Bounds on the charge gap of a C₉H₇ radical with one triangle and one pentagon in the Hubbard model

The molecule is C₉H₇, with the SMILES [CH2]C(=C)C1=CC2=CC2=C1. Its nine carbons, numbered in that order, have one π orbital each, and the 10 bonds are 1–2–3, 4–5–6–7–8–9, 2–4, 4–9 and 6–8. The Hamiltonian is H = −t Σ hᵢⱼ + U Σ nᵢ↑nᵢ↓, where hᵢⱼ = Σσ (c†ᵢσ cⱼσ + h.c.) hops along a bond. Here t = 1 and U = 4, so energies are in units of t.

E(N) is the lowest energy of this finite lattice model with N π electrons and any spin. We bound Δ = E(10) + E(8) − 2E(9), the model's ionization energy less its electron affinity.

Bounds are rounded outwards (lower ones down, upper ones up). Differences and percentages come from the printed numbers.

The Hückel levels are −2.494, −1.809, −0.868, −0.618, 0, 0.719, 1.354, 1.618 and 2.098, so nine free electrons leave an open shell, with one in the orbital at 0. Atom by atom, the frontier orbital is (0.71, 0, −0.71, 0, 0, 0, 0, 0, 0) at 0.

energy | N = 8 | N = 9 | N = 10 | second difference
free electrons | −11.578 | −11.578 | −11.578 | 0.000
least interaction energy | 0 | 0 | 4 | 4
best determinant found (upper bounds) | −5.676 | −4.281 | −1.472 | 1.414
Lanczos vector (upper bounds) | −6.666 | −5.326 | −2.533 | 1.453

The Lanczos vectors have spins 0, 1/2 and 1. To prove Δ > 0, lower bounds on E(8) and E(10) must add up to more than 2×(−5.326) = −10.652. For each N we minimize ⟨H⟩ over moments for which ⟨A†B⟩ is a positive semidefinite matrix and ⟨A†(Σnᵢ − N)⟩ = 0, averaging over the four permutations of the atoms that preserve H, and verify the dual solution in interval arithmetic. For N = 9 every multiplet has a member with total Sᶻ = ½, so that is fixed too. Rung 0 draws A and B from 1, cᵢσ, nᵢ, nᵢ↑nᵢ↓, cᵢ↑cᵢ↓ and the spins Sᵢ, and each later rung adds a family, all together with adjoints, spin-rotated images and i ↔ j.

rung | added | most moments | seconds | E(8) ≥ | E(9) ≥ | E(10) ≥ | Δ ≥ | Δ ≤
0 | – | 256 | 0.3 | −11.375 | −11.321 | −7.337 | −8.060 | 13.443
1 | nᵢ↓cᵢ↑ on the 9 atoms | 364 | 0.5 | −7.714 | −6.241 | −3.629 | −0.691 | 3.283
2 | Sᶻᵢcⱼ↑ + S⁻ᵢcⱼ↓ on the 10 bonds | 767 | 1.7 | −7.127 | −5.654 | −2.984 | 0.541 | 2.109
3 | Sᶻᵢcₖ↑ + S⁻ᵢcₖ↓ on the 12 pairs i, k two bonds apart | 1571 | 5.8 | −6.936 | −5.492 | −2.853 | 0.863 | 1.785
4 | nᵢcⱼ↑ on the 10 bonds | 2367 | 23 | −6.886 | −5.480 | −2.799 | 0.967 | 1.761
5 | c†ⱼ↓cᵢ↑cᵢ↓ on the 10 bonds | 3341 | 35 | −6.816 | −5.435 | −2.724 | 1.112 | 1.671

Rung 2 is the first to prove Δ > 0. By the last, nine electrons are favoured over both 8 and 10 for every chemical potential between −5.326 + 6.816 = 1.490 and −2.724 + 5.326 = 2.602. The last brackets on the three energies are 0.150, 0.109 and 0.191 wide, which makes that on Δ 0.559 wide, or 38% of the trial states' |Δ|.

Rung 4 gives these bounds when it is told less about the sector.

rung 4 with | E(8) ≥ | E(9) ≥ | E(10) ≥ | Δ ≥ | Δ ≤
no condition on Sᶻ | −6.886 | −5.487 | −2.799 | 0.967 | 1.775
only ⟨Σnᵢ⟩ = N | −6.886 | −5.487 | −2.799 | 0.967 | 1.775

These are some of the last rung's uncertified moments, with the symmetry-averaged trial states' in brackets.

moment | N = 8 | N = 9 | N = 10
⟨n₁⟩ | 0.971 (0.994) | 1.001 (1.000) | 1.063 (1.030)
⟨n₂⟩ | 0.959 (0.991) | 1.000 (1.000) | 1.086 (1.051)
⟨n₄⟩ | 0.929 (0.949) | 1.009 (1.010) | 1.151 (1.167)
⟨n₅⟩ | 0.901 (0.903) | 1.045 (1.052) | 1.152 (1.160)
⟨n₆⟩ | 0.790 (0.750) | 0.989 (0.987) | 1.107 (1.130)
⟨n₇⟩ | 0.787 (0.766) | 0.921 (0.911) | 1.118 (1.144)
Σ⟨nᵢ↑nᵢ↓⟩ | 0.614 (0.648) | 0.932 (0.968) | 1.617 (1.653)

For other values of U rung 4 gives:

U | E(8) | E(9) | E(10) | Δ ≥ | trial Δ | Δ ≤
1 | [−9.820, −9.808] | [−9.569, −9.557] | [−8.817, −8.804] | 0.477 | 0.502 | 0.526
2 | [−8.488, −8.342] | [−7.890, −7.842] | [−6.428, −6.331] | 0.768 | 1.011 | 1.107
8 | [−5.280, −4.976] | [−3.136, −2.970] | [2.788, 3.155] | 3.448 | 4.119 | 4.451
16 | [−4.108, −3.797] | [−1.614, −1.535] | [11.940, 12.298] | 10.902 | 11.571 | 11.729